The anatomy of a DQG certificate for vinylene carbonate (C₃H₂O₃), (6e, 6o)

The model geometry is planar C2v, with these bond lengths in Å: C1–O1 1.19; C1–O2, C1–O3 1.36; C2–O2, C3–O3 1.36; C2–C3 1.33; C2–H1, C3–H2 1.07. Angles: O3–C1–O2 108°, H1–C2–O2 118°. H is the Coulomb Hamiltonian of 6 electrons in the 6 natural orbitals of a ¹A₁ CASSCF/cc-pVDZ solution, with 19 inner orbitals (10 a₁, 1 a₂, 1 b₁, 7 b₂) kept full. This finite model is defined by its integrals in double precision, and its lower bounds say nothing about the continuum.

Orbitals (C2v labels; main atomic weights):
1 (a₁): σ(C2–C3); C2/C3 2p 70%, C2/C3 2s 27%
2 (b₁): π(C1–O1); O1 2p 68%, C1 2p 25%
3 (b₁): π(C2–C3); C2/C3 2p 92%
4 (a₂): π*(C2–C3); C2/C3 2p 93%
5 (b₁): π*(C1–O1); C1 2p 56%, O1 2p 26%
6 (b₂): σ*(C2–C3); C2/C3 2s 50%, C2/C3 2p 45%

The determinant Φ with occupations |222000⟩ lies at −339.3595 hartree. E is H's lowest singlet eigenvalue, in millihartree (mEh) from there, and −E will be called the correlation energy. Which spin and symmetry blocks of the D, Q and G conditions carry the lower bound, and which squares hold its slack?

Energy bounds are rounded outwards (lower ones down, upper ones up). The gaps and percentages that follow come from the printed numbers, except the channels' shares in Φ and Ψ, which are rounded to add up to 100%.

⟨H⟩ is linear in the one- and two-electron density matrices (the moments), so its minimum under conditions that every state obeys is a lower bound, here certified in interval arithmetic. The minimizing moments are called the optimum. With annihilators a, occupations n = a†a and their total N, ⟨B†B⟩ ≥ 0 for any linear combination B of monomials aa (D), a†a† (Q) or a†a (G). For aaa (T1) or a†aa (T2), the three-electron terms cancel in ⟨B†B + BB†⟩ ≥ 0. T2′ is ⟨B†B + CC†⟩ ≥ 0, where C is of type a†aa and B adds single annihilators to it. The moments are spin-invariant, and obey the sum rules ⟨X(N − 6)⟩ = ⟨XS_z⟩ = 0 for X = 1 or a†a. So the 6 electrons form 6 singlet and 9 triplet pairs, as do the 6 holes. The singlet operators are P(p,q) = (a_p↑a_q↓ + a_q↑a_p↓)/√2, P(p,p) = a_p↑a_p↓ and C(p,q) = (a†_p↑a_q↑ + a†_p↓a_q↓)/√2, and the triplets are represented by R(p,q) = a_p↑a_q↑ and M(p,q) = a†_p↑a_q↓. Each condition thus splits into a singlet and a triplet channel, which are matrices with a row for each operator.

Full CI (55 ¹A₁ functions) gives a state Ψ with the leading weights |222000⟩ 0.935, |220200⟩ 0.027, |202020⟩ 0.020, |121101⟩ 0.0093, |022002⟩ 0.0031, |211020⟩ 0.0022 and occupations 1.983, 1.954, 1.930, 0.069, 0.046, 0.017. Ψ proves E ≤ −82.1108 and is numerically exact, so a lower bound's gap to that is its own slack. DQG gives E ≥ −83.825 in 0.07 s, a gap of 1.7142 mEh, or 2.1% of the correlation energy.

The multipliers found write H − L = Σ w B†B, with L the bound and w ≥ 0 in mEh, up to the sum rules and the spin average. So in Φ the squares add up to −L = 83.825 mEh. These are the largest, with the leading terms of each normalized B (all such details are uncertified).
block | terms of B that annihilate Φ | its other terms | w | ⟨B†B⟩ in Φ | product
G singlet B₂ | 0.92 C(1,6) + 0.34 C(3,4) + … | 0.14 C(4,3) + 0.09 C(6,1) + 0.03 C(4,2) | 1255 | 0.029 | 36.4
Q singlet A₁ | 0.80 P†(2,2) + 0.52 P†(2,5) − 0.24 P†(2,3) + … | 0.13 P†(5,5) | 650 | 0.017 | 11.1
G triplet B₂ | 0.92 M(1,6) + 0.36 M(3,4) + … | −0.09 M(4,3) − 0.07 M(6,1) − 0.02 M(4,2) | 629 | 0.014 | 8.81
D singlet A₁ | 0.85 P(5,5) + 0.49 P(2,5) + … | 0.13 P(2,2) − 0.04 P(2,3) + … | 465 | 0.017 | 7.91
That is 77% of the sum.

In Ψ they add up to the gap, and the bound would be exact if every B annihilated Ψ. These are the largest there.
block | terms of B that annihilate Φ | its other terms | w | ⟨B†B⟩ in Ψ | product
G singlet B₂ | 0.92 C(1,6) + 0.34 C(3,4) + … | 0.14 C(4,3) + 0.09 C(6,1) + 0.03 C(4,2) | 1255 | 0.00023 | 0.289
G singlet B₂ | 0.90 C(3,4) − 0.37 C(1,6) + 0.18 C(2,4) + … | 0.13 C(4,3) + 0.06 C(6,1) + … | 325 | 0.00084 | 0.273
G singlet A₂ | 0.78 C(3,6) + 0.61 C(1,4) + 0.15 C(2,6) + … | 0.02 C(6,3) | 483 | 0.00042 | 0.203
D triplet B₂ | 0.84 R(1,6) + 0.53 R(3,4) + … | none above 0.01 | 683 | 0.00025 | 0.171
That is 55% of the sum.

Each channel's share of those two sums, over all its squares before rounding, and the bound without it:
channel | rows | in Φ | in Ψ | E ≥ without it | factor on the gap
D singlet | 21 | 15% | 4% | −85.12 | ×1.76
D triplet | 15 | < 1% | 10% | −83.924 | ×1.06
Q singlet | 21 | 16% | 2% | −84.97 | ×1.67
Q triplet | 15 | < 1% | 3% | −83.853 | ×1.02
G singlet | 36 | 57% | 67% | −182.3 | ×58.4
G triplet | 36 | 12% | 14% | −86.41 | ×2.51

Without the G singlet, the optimum violates G, for example on orbitals 1 [σ(C2–C3)], 3 [π(C2–C3)], 4 [π*(C2–C3)] and 6 [σ*(C2–C3)]. Take B₁ = a†₆↓a₁↓, B₂ = a†₃↓a₄↓ and B₃ = a†₁↑a₆↑.
rounded mean of | Ψ | optimum
B₁†B₁ = n₁↓(1−n₆↓) = n₁↓ − n₁↓n₆↓ | 0.991 | 0.954
B₂†B₂ = (1−n₃↓)n₄↓ = n₄↓ − n₃↓n₄↓ | 0.033 | 0.046
B₃†B₃ = (1−n₁↑)n₆↑ = n₆↑ − n₁↑n₆↑ | 0.008 | 0.046
B₁†B₂ = a†₁↓a₆↓a†₃↓a₄↓ = −a†₁↓a†₃↓a₆↓a₄↓ | −0.030 | −0.205
B₁†B₃ = a†₁↓a₆↓a†₁↑a₆↑ = a†₁↑a†₁↓a₆↓a₆↑ | −0.058 | −0.206
B₂†B₃ = a†₄↓a₃↓a†₁↑a₆↑ = −a†₁↑a†₄↓a₆↑a₃↓ | 0.007 | 0.000
For B = B₁ + 2B₂ + 2B₃, the last column gives ⟨B†B⟩ = 0.954 + 4×0.046 + 4×0.046 − 4×0.205 − 4×0.206 + 8×0.000 = −0.322, against 0.859 in Ψ.

Without the G triplet, the optimum violates G, for example on orbitals 2 [π(C1–O1)], 4 [π*(C2–C3)] and 5 [π*(C1–O1)]. Take B₁ = a†₅↑a₂↓, B₂ = a†₂↑a₅↓ and B₃ = a†₄↑a₄↓.
rounded mean of | Ψ | optimum
B₁†B₁ = n₂↓(1−n₅↑) = n₂↓ − n₂↓n₅↑ | 0.9760 | 0.9763
B₂†B₂ = (1−n₂↑)n₅↓ = n₅↓ − n₂↑n₅↓ | 0.0220 | 0.0226
B₃†B₃ = (1−n₄↑)n₄↓ = n₄↓ − n₄↑n₄↓ | 0.0049 | 0.0057
B₁†B₂ = a†₂↓a₅↑a†₂↑a₅↓ = −a†₂↑a†₂↓a₅↓a₅↑ | 0.1427 | 0.1447
B₁†B₃ = a†₂↓a₅↑a†₄↑a₄↓ = −a†₂↓a†₄↑a₅↑a₄↓ | 0.0000 | −0.0103
B₂†B₃ = a†₅↓a₂↑a†₄↑a₄↓ = −a†₄↑a†₅↓a₄↓a₂↑ | 0.0000 | −0.0103
For B = B₁ − 5B₂ − 4B₃, the last column gives ⟨B†B⟩ = 0.9763 + 25×0.0226 + 16×0.0057 − 10×0.1447 + 8×0.0103 − 40×0.0103 = −0.1441, against 0.1774 in Ψ.

Without the D singlet, the optimum violates D, for example on orbitals 3 [π(C2–C3)], 4 [π*(C2–C3)] and 5 [π*(C1–O1)]. Take B₁ = a₃↓a₃↑, B₂ = a₄↓a₄↑ and B₃ = a₅↓a₅↑.
rounded mean of | Ψ | optimum
B₁†B₁ = n₃↑n₃↓ | 0.959 | 0.959
B₂†B₂ = n₄↑n₄↓ | 0.029 | 0.034
B₃†B₃ = n₅↑n₅↓ | 0.023 | 0.023
B₁†B₂ = a†₃↑a†₃↓a₄↓a₄↑ | −0.164 | −0.171
B₁†B₃ = a†₃↑a†₃↓a₅↓a₅↑ | −0.010 | −0.038
B₂†B₃ = a†₄↑a†₄↓a₅↓a₅↑ | 0.001 | −0.027
For B = B₁ + 4B₂ + 3B₃, the last column gives ⟨B†B⟩ = 0.959 + 16×0.034 + 9×0.023 − 8×0.171 − 6×0.038 − 24×0.027 = −0.534, against 0.282 in Ψ.

Without the Q singlet, the optimum violates Q, for example on orbitals 2 [π(C1–O1)], 3 [π(C2–C3)], 4 [π*(C2–C3)] and 5 [π*(C1–O1)]. Take B₁ = a†₄↑a†₄↓, B₂ = a†₃↑a†₃↓ and B₃ = a†₂↑a†₅↓.
rounded mean of | Ψ | optimum
B₁†B₁ = (1−n₄↑)(1−n₄↓) = 1 − n₄↑ − n₄↓ + n₄↑n₄↓ | 0.9608 | 0.9592
B₂†B₂ = (1−n₃↑)(1−n₃↓) = 1 − n₃↑ − n₃↓ + n₃↑n₃↓ | 0.0284 | 0.0314
B₃†B₃ = (1−n₂↑)(1−n₅↓) = 1 − n₂↑ − n₅↓ + n₂↑n₅↓ | 0.0008 | 0.0004
B₁†B₂ = a₄↓a₄↑a†₃↑a†₃↓ = a†₃↑a†₃↓a₄↓a₄↑ | −0.1635 | −0.1709
B₁†B₃ = a₄↓a₄↑a†₂↑a†₅↓ = a†₂↑a†₅↓a₄↓a₄↑ | −0.0001 | −0.0015
B₂†B₃ = a₃↓a₃↑a†₂↑a†₅↓ = a†₂↑a†₅↓a₃↓a₃↑ | 0.0000 | 0.0077
For B = B₁ + 4B₂ − 4B₃, the last column gives ⟨B†B⟩ = 0.9592 + 16×0.0314 + 16×0.0004 − 8×0.1709 + 8×0.0015 − 32×0.0077 = −0.1336, against 0.1208 in Ψ.

Without the D triplet, the optimum violates D, for example on orbitals 1 [σ(C2–C3)], 3 [π(C2–C3)], 4 [π*(C2–C3)] and 6 [σ*(C2–C3)]. Take B₁ = a₄↑a₃↑ and B₂ = a₆↑a₁↑.
rounded mean of | Ψ | optimum
B₁†B₁ = n₃↑n₄↑ | 0.00158 | 0.00210
B₂†B₂ = n₁↑n₆↑ | 0.00100 | 0.00020
B₁†B₂ = a†₃↑a†₄↑a₆↑a₁↑ | −0.00076 | −0.00102
In the last column the cross term's size exceeds the Cauchy–Schwarz limit √(0.00210×0.00020) = 0.00065. For B = B₁ + 2B₂, ⟨B†B⟩ = 0.00210 + 4×0.00020 − 4×0.00102 = −0.00118, against 0.00254 in Ψ.

Dropping a single symmetry block of G gives these lower bounds, and factors on the gap.
symmetry | rows | singlet | triplet
A₁ | 12 | −86.82 (×2.75) | −84.62 (×1.46)
A₂ | 8 | −86.48 (×2.55) | −83.839 (×1.01)
B₁ | 8 | −86.03 (×2.29) | −83.825 (×1.00)
B₂ | 8 | −181.7 (×58.1) | −85.77 (×2.13)

Adding three-index channels to DQG, one at a time:
added | rows | E ≥ | gap closed | seconds
T1 doublet | 70 | −82.511 | 77% | 0.1
T1 quartet | 20 | −83.502 | 19% | 0.08
T2′ doublet | 222 | −82.1206 | 99.4% | 0.3
T2′ quartet | 90 | −82.520 | 76% | 0.1
all four | 402 | −82.1195 | 99.5% | 0.4